Two-electron density-matrix bounds for quartet NaC at 2.7 Å, (5e, 8o)

The bond is stretched from 2.23 to 2.7 Å. H is the Coulomb Hamiltonian of 5 electrons in the 8 natural orbitals of a ⁴A₂ CASSCF/cc-pVDZ solution, with 6 inner orbitals (4 a₁, 1 b₁, 1 b₂) kept full. This finite model is defined by its integrals in double precision, and its lower bounds say nothing about the continuum.

Orbitals (C2v labels; main atomic weights; outer means beyond the valence shells):
1 (a₁): C 2sσ
2 (b₁), 3 (b₂): C 2pπ
4 (a₁): σ; C 2p 77%, Na 3s 16%
5 (a₁): σ*; Na 3s 42%, C 2p 20%, non-valence 23%
6 (b₁), 7 (b₂): outer C pπ
8 (a₁): outer C sσ

The determinant Φ with occupations |21110000⟩ and unpaired spins up lies at −199.5678 hartree. E is H's lowest quartet eigenvalue, in millihartree (mEh) from there, and −E will be called the correlation energy. How closely does each positivity condition bound E, and what does it forbid?

Energy bounds are rounded outwards (lower ones down, upper ones up). The gaps and percentages that follow come from the printed numbers, and are rounded down where marked ≥.

⟨H⟩ is linear in the one- and two-electron density matrices (the moments), so its minimum under conditions that every state obeys is a lower bound, here certified in interval arithmetic. The minimizing moments are called the optimum. With annihilators a, occupations n = a†a and their total N, ⟨B†B⟩ ≥ 0 for any linear combination B of monomials aa (D), a†a† (Q) or a†a (G). For aaa (T1) or a†aa (T2), the three-electron terms cancel in ⟨B†B + BB†⟩ ≥ 0. With S_z = S = 3/2, the sum rules are ⟨X(N↑ − 4)⟩ = ⟨X(N↓ − 1)⟩ = ⟨XS₊⟩ = 0 for X = 1 or a†a. They fix 6 ↑↑, 4 ↑↓ and 0 ↓↓ electron pairs, and 6, 28 and 21 hole pairs. The 876 distinct moments fill blocks of these sizes.
operators | A₁ | A₂ | B₁ | B₂
D, Q, ΔS_z = 0 | 24 | 8 | 16 | 16
D, Q, ΔS_z = ±1 | 8 | 4 | 8 | 8
G, ΔS_z = 0 | 48 | 16 | 32 | 32
G, ΔS_z = ±1 | 24 | 8 | 16 | 16
T1, ΔS_z = ±1/2 | 64 | 48 | 56 | 56
T1, ΔS_z = ±3/2 | 12 | 16 | 14 | 14
T2, ΔS_z = ±1/2 | 224 | 144 | 184 | 184
T2, ΔS_z = ±3/2 | 64 | 48 | 56 | 56

H couples Φ by V = 46 mEh to a function with occupations |11111000⟩ that lies Δ = 595 above it, so those two alone reach about Δ/2 − √(V² + Δ²/4) = −3.5. Full CI (144 ⁴A₂ functions) gives a state Ψ with the leading weights |21110000⟩ 0.961, |11111000⟩ 0.0039, |20101100⟩ 0.0031, |21001010⟩ 0.0031, |20010110⟩ 0.0028, |01112000⟩ 0.0028 and occupations 1.965, 0.990, 0.990, 0.989, 0.025, 0.014, 0.014, 0.011. Ψ proves E ≤ −49.9034 and is numerically exact, so a lower bound's gap to that is its own slack. Among cheaper upper bounds, CISD (59 functions) gives −48.62, CISDT (116 functions) gives −49.23 and CISDTQ (142 functions) gives −49.8927, with excitations counted by orbital occupations.

In the ladder, Pauli caps each spin orbital at one electron. An eigenvalue is the least value of a condition's mean square over B with coefficients of norm 1, and the last column has those below −10⁻⁵ of the next two conditions, at each optimum.
conditions | E ≥ | gap | gap over −E | seconds | eigenvalues
D | −907 | 857.0966 | 1718% | 0.3 | Q −1.1, G −2.7
D+Pauli | −429 | 379.0966 | 760% | 0.4 | Q −0.72, G −1.5
DQ | −199.0 | 149.0966 | 299% | 0.5 | G −0.50, T1 −0.18
DG | −51.455 | 1.5516 | 3.1% | 0.6 | Q −0.0017, T1 −0.0025
DQG | −51.311 | 1.4076 | 2.8% | 0.7 | T1 −0.0020, T2 −0.0028
DQG+T1 | −50.566 | 0.6626 | 1.3% | 1.1 | T2 −0.00049
DQG+T2 | −49.9328 | 0.0294 | 0.059% | 6.8 | –
DQG+T1+T2 | −49.9328 | 0.0294 | 0.059% | 8.3 | –

D alone lets orbital 1 [C 2sσ] hold 2.44 electrons, and Pauli closes 56% of the D gap.

The D+Pauli optimum violates Q, for example on orbitals 2, 3 [C 2pπ]. For B = a†₂↑a†₃↑, B†B = (1−n₂↑)(1−n₃↑) = 1 − n₂↑ − n₃↑ + n₂↑n₃↑ has the mean 0.003 in Ψ, but −0.719 in that optimum. In all, Q closes 61% of the D+Pauli gap. Imposing this inequality alone gives E ≥ −427, or 0.9% of the gain from Q. All of Q on these 2 orbitals gives E ≥ −427, or 0.9% of that gain.

The DQ optimum violates G, for example on orbital 1 [C 2sσ]. For B = a†₁↑a₁↓, B†B = (1−n₁↑)n₁↓ = n₁↓ − n₁↑n₁↓ has the mean 0.003 in Ψ, but −0.050 in that optimum. In all, G closes 99.1% of the DQ gap. Imposing this inequality alone gives E ≥ −190.0, or 6.1% of the gain from G.

The DG optimum violates Q, for example on orbitals 2, 3 [C 2pπ] and 6, 7 [outer C pπ]. Take B₁ = a†₆↑a†₇↑ and B₂ = a†₂↑a†₃↑.
rounded mean of | Ψ | DG
B₁†B₁ = (1−n₆↑)(1−n₇↑) = 1 − n₆↑ − n₇↑ + n₆↑n₇↑ | 0.9760 | 0.9753
B₂†B₂ = (1−n₂↑)(1−n₃↑) = 1 − n₂↑ − n₃↑ + n₂↑n₃↑ | 0.0031 | 0.0015
B₁†B₂ = a₇↑a₆↑a†₂↑a†₃↑ = a†₂↑a†₃↑a₇↑a₆↑ | 0.0533 | 0.0554
In the last column the cross term's size exceeds the Cauchy–Schwarz limit √(0.9753×0.0015) = 0.0382. For B = B₁ − 13B₂, ⟨B†B⟩ = 0.9753 + 169×0.0015 − 26×0.0554 = −0.2116, against 0.1141 in Ψ. In all, Q closes 9.3% of the DG gap. Imposing this 2×2 block alone gives E ≥ −51.402, or 37% of the gain from Q. All of Q on these 4 orbitals gives E ≥ −51.400, or 38% of that gain.

The DQG optimum violates T1, for example on orbitals 1 [C 2sσ], 4 [σ], 5 [σ*] and 8 [outer C sσ]. Take B₁ = a₈↑a₅↑a₄↑ and B₂ = a₈↑a₅↑a₁↑ (braces are anticommutators).
rounded mean of | Ψ | DQG
{B₁†, B₁} = n₄↑n₅↑n₈↑ + (1−n₄↑)(1−n₅↑)(1−n₈↑) = 1 − n₄↑ − n₅↑ − n₈↑ + n₄↑n₅↑ + n₄↑n₈↑ + n₅↑n₈↑ | 0.0021 | 0.0018
{B₂†, B₂} = n₁↑n₅↑n₈↑ + (1−n₁↑)(1−n₅↑)(1−n₈↑) | 0.0023 | 0.0000
{B₁†, B₂} = [n₅↑n₈↑ − (1−n₅↑)(1−n₈↑)]a†₄↑a₁↑ = −(1 − n₅↑ − n₈↑)a†₄↑a₁↑ | −0.0019 | −0.0016
In the last column B₂ has a mean square of about zero, which by Cauchy–Schwarz leaves no room for such a cross term. For B = B₁ + B₂, ⟨B†B + BB†⟩ = 0.0018 + 0.0000 − 2×0.0016 = −0.0014, against 0.0006 in Ψ. In all, T1 closes 53% of the DQG gap. Imposing this 2×2 block alone gives E ≥ −51.298, or 1.7% of the gain from T1. All of T1 on these 4 orbitals gives E ≥ −51.266, or 6.0% of that gain.

The DQG optimum violates T2, for example on orbitals 1 [C 2sσ], 4 [σ] and 8 [outer C sσ]. Take B₁ = a†₁↓a₈↑a₄↑ and B₂ = a†₁↓a₈↑a₁↑.
rounded mean of | Ψ | DQG
{B₁†, B₁} = (1−n₁↓)n₄↑n₈↑ + n₁↓(1−n₄↑)(1−n₈↑) = n₁↓ − n₁↓n₄↑ − n₁↓n₈↑ + n₄↑n₈↑ | 0.0076 | 0.0080
{B₂†, B₂} = n₁↑(1−n₁↓)n₈↑ + (1−n₁↑)n₁↓(1−n₈↑) | 0.0031 | 0.0010
{B₁†, B₂} = [(1−n₁↓)n₈↑ − n₁↓(1−n₈↑)]a†₄↑a₁↑ = −(n₁↓ − n₈↑)a†₄↑a₁↑ | 0.0036 | 0.0039
In the last column the cross term's size exceeds the Cauchy–Schwarz limit √(0.0080×0.0010) = 0.0028. For B = B₁ − 2B₂, ⟨B†B + BB†⟩ = 0.0080 + 4×0.0010 − 4×0.0039 = −0.0036, against 0.0056 in Ψ. In all, T2 closes 98% of the DQG gap. Imposing this 2×2 block alone gives E ≥ −51.279, or 2.3% of the gain from T2. All of T2 on these 3 orbitals gives E ≥ −51.234, or 5.6% of that gain.

T2 closes 96% of the DQG+T1 gap. Its eigenvalue −0.00049 at that optimum belongs to B = 0.55 n₆↑a₂↑ + 0.33 a†₅↑a₆↑a₄↑ − 0.30 a†₇↑a₆↑a₃↑ + 0.23 n₇↑a₂↑ − 0.17 a†₂↓a₆↓a₆↑ + …

The optima's moments, here and above, are uncertified. In this selection, n with no arrow counts both spins, and S is an orbital's spin.
rounded mean of | Ψ | DQG+T1+T2 | DQG+T1 | DQG | DQ
n₁ | 1.965 | 1.965 | 1.964 | 1.963 | 1.814
n₂, n₃ | 0.990 | 0.990 | 0.989 | 0.989 | 0.938
n₄ | 0.989 | 0.989 | 0.989 | 0.989 | 0.965
n₅ | 0.025 | 0.025 | 0.027 | 0.026 | 0.102
n₆, n₇ | 0.014 | 0.015 | 0.015 | 0.015 | 0.083
n₈ | 0.011 | 0.011 | 0.012 | 0.013 | 0.076
a†₅↑a†₅↓a₁↓a₁↑ | −0.052 | −0.052 | −0.053 | −0.054 | −0.110
a†₈↑a†₈↓a₁↓a₁↑ | −0.021 | −0.021 | −0.022 | −0.021 | −0.074
a†₆↑a†₆↓a₁↓a₁↑ | −0.020 | −0.020 | −0.020 | −0.021 | −0.016
S₂·S₃ | 0.244 | 0.244 | 0.244 | 0.243 | 0.229
S₂·S₄ | 0.241 | 0.241 | 0.240 | 0.241 | 0.226

So −49.9328 ≤ E ≤ −49.9034. CISD provably holds at least 48.62/51.311 ≥ 94.7% of the correlation energy by DQG, and 48.62/49.9328 ≥ 97.3% by DQG+T1+T2.